Ising model on the trellis lattice, with J₁, J₂, J₂′, W and h

The infinite trellis lattice has sites (0,0), (0,1), repeated with periods (2,0) and (1,2), with metric R² = x² + 3y². Each site has a spin σ = ±1, and H = Σ J σᵢσⱼ + Σ W σᵢσⱼσₖ − Σ h σᵢ, counting each pair once, with couplings labelled by symmetry class. W acts on every image of the equilateral triangle (1,−1), (0,0), (2,0) (1 per site).

class | R² | example | pairs per site
1 | 3 | (0,0) to (0,1) | 1/2
2 | 4 | (1,−1) to (0,0) | 1
2′ | 4 | (0,0) to (2,0) | 1

Bound the ground-state energy per site, E₀, for (J₁, J₂, J₂′, W, h) = (−3, 1, 1, −1, 1), (8, 2, 1, 3, 1) and (−4, 3, −2, −1, 2).

With spatial averages M = ⟨σ⟩, C = ⟨σᵢσⱼ⟩ and T = ⟨σᵢσⱼσₖ⟩, the energy per site is E = (1/2)J₁C₁ + J₂C₂ + J₂′C₂′ + WT − hM. An inequality that holds in every state of a small cluster can be averaged over all the cluster's symmetry images. That makes it a linear constraint on these moments in any configuration, periodic or not. Below, a, b, c, … are the values on a cluster's sites, in order, and brackets give the classes of their pairs. Each step adds a constraint that the last optimum violates, and minimizes E again. The steps were picked from a wider search, with the final certificate known.

For (−3, 1, 1, −1, 1), E = −M − (3/2)C₁ + C₂ + C₂′ − T. Term by term, E ≥ −11/2 at the moments (M, C₁, C₂, C₂′, T) = (1, 1, −1, −1, 1).
On the pair a (0,0), b (2,0) [in class 2′], L₁ = ⟨(1−a)(1−b)⟩ = 1 − 2M + C₂′ ≥ 0. It was −2 at the last optimum; now linear programming gives E ≥ −9/2 at (0, 1, −1, −1, 1).
On the equilateral triangle a (1,−1), b (0,0), c (2,0) [ab, ac in class 2; bc in 2′], ⟨(a+b+c)²⟩ = 3 + 4C₂ + 2C₂′ ≥ 1, as the sum is odd, so L₂ = 1 + 2C₂ + C₂′ ≥ 0. It was −2; now E ≥ −7/2 at (1, 1, −1, 1, 1).
On (1,−1), (0,0), (2,0) [ab, ac in 2; bc in 2′; abc in T], L₃ = ⟨(1−a)(1−b)(1−c)⟩ = 1 − 3M + 2C₂ + C₂′ − T ≥ 0. It was −4; now E ≥ −19/6 at (−1/3, 1, 0, −1, 1).
On the sites of L₃, L₄ = ⟨(1−a)(1+b)(1+c)⟩ = 1 + M − 2C₂ + C₂′ − T ≥ 0. It was −4/3; now E ≥ −17/6 at (−1/3, 1, −1/3, −1/3, 1).
The certificate is E + 17/6 = (1/3)L₂ + (5/12)L₃ + (1/4)L₄ + (3/2)(1 − C₁) + (1/3)(1 − T), in which no term is negative. From above, a search of periodic cells suggests σ = +1 only where x ≡ 0 mod 3 (6-site cell). Per cell 0 of 3, 4 of 6 and 4 of 6 pairs are antiparallel, which matches the optimum, so E₀ = −17/6.
Relative to the ordering energy (a uniformly random configuration’s energy minus this one’s), 17/6, the gap went 94%, 59%, 24%, 12%, 0, and dropping one constraint reopens it to 24% (L₂), 24% (L₃) or 12% (L₄). For general couplings the multipliers are (J₂ + J₂′ − h)/3 on L₂, (2J₂′ + 4h − J₂)/12 on L₃, (2J₂′ − J₂)/4 on L₄, −J₁/2 on (1 − C₁) and (J₂ − 2J₂′ − 3W − h)/3 on (1 − T). Varying h alone, the proof holds for −1/4 ≤ h ≤ 2. Above 2 the structure is beaten by σ = +1 everywhere, with moments (1, 1, 1, 1, 1).

For (8, 2, 1, 3, 1), E = −M + 4C₁ + 2C₂ + C₂′ + 3T. With L₁ to L₄, E ≥ −25/3 at (1/3, −1, −1, 1, −1).
On (0,0), (0,1) [in class 1], L₅ = ⟨(1−a)(1−b)⟩ = 1 − 2M + C₁ ≥ 0. It was −2/3; now E ≥ −8 at (0, −1, −1, 1, −1).
On the sites of L₃, L₆ = ⟨(1+a)(1+b)(1+c)⟩ = 1 + 3M + 2C₂ + C₂′ + T ≥ 0. It was −1; now E ≥ −7 at (0, −1, −1/2, 1, −1).
On a (1,−1), b (−2,0), c (0,0), d (2,0), e (−2,1), f (0,1), g (2,1), k (−1,2), l (1,2), add these lines, whose means follow the arrows:
  be + cf + dg → 3C₁
  el − ab → 0, in a further class 4, with R² = 12
  2(efk + fkl) + acd + fgl → 6T
Over 2⁹ states the least sum is −7, so L₇ = 7 + 3C₁ + 6T ≥ 0. It was −2; now E ≥ −19/3 at (0, −1, −2/3, 1, −2/3).
The certificate is E + 19/3 = 2L₅ + L₆ + (1/3)L₇ + (1 + C₁). Take σ = −1 only where 2x − 5y ≡ 0, 3, 4, 7, 15, 16 mod 24 (12-site cell). Per cell 6 of 6, 6 of 12 and 8 of 12 pairs are antiparallel, and the moments are (0, −1, 0, −1/3, −2/3), so E₀ = −19/3.
Relative to the ordering energy, 19/3, the gap went 32%, 26%, 11%, 0, and dropping one constraint reopens it to 14% (L₅), 11% (L₆) or 11% (L₇). The simpler choice of σ = −1 only where 2x − y ≡ 0, 1 mod 6 (6-site cell) has moments (1/3, −1/3, −1/3, −1/3, −1), so the certificate's nonzero term is 1 + C₁ = 2/3, and it lies 2/3 above the lower bound.

For (−4, 3, −2, −1, 2), E = −2M − 2C₁ + 3C₂ − 2C₂′ − T. With L₁ to L₇, E ≥ −22/3 at (−1/3, 1, −1, 1, 1).
On (1,−1), (0,0), (2,0) [bc in class 2′; abc in T], ⟨(1+a)(1−b)(1+c) + (1+a)(1+b)(1−c)⟩ = 2 + 2M − 2C₂′ − 2T, so L₈ = 1 + M − C₂′ − T ≥ 0. It was −4/3; now E ≥ −7 at (0, 1, −1, 1, 0).
The certificate is E + 7 = (3/4)L₃ + (1/4)L₈ + 2(1 − C₁) + (3/2)(1 + C₂) + (5/2)(1 − C₂′). Take σ = −1 only where x ≡ 0 mod 2 (4-site cell). Per cell 0 of 2, 4 of 4 and 0 of 4 pairs are antiparallel, which matches the optimum, so E₀ = −7.
Relative to the ordering energy, 7, the gap went 4.8%, 0, and dropping one constraint reopens it to 43% (L₃) or 4.8% (L₈). As T = −(1/4)L₃ − (3/4)L₈ + (1/2)(1 + C₂) + (1/2)(1 − C₂′), any configuration within ε of E₀ has −3ε ≤ T ≤ (1/3)ε.

The searches whose results were kept took 0.5 s.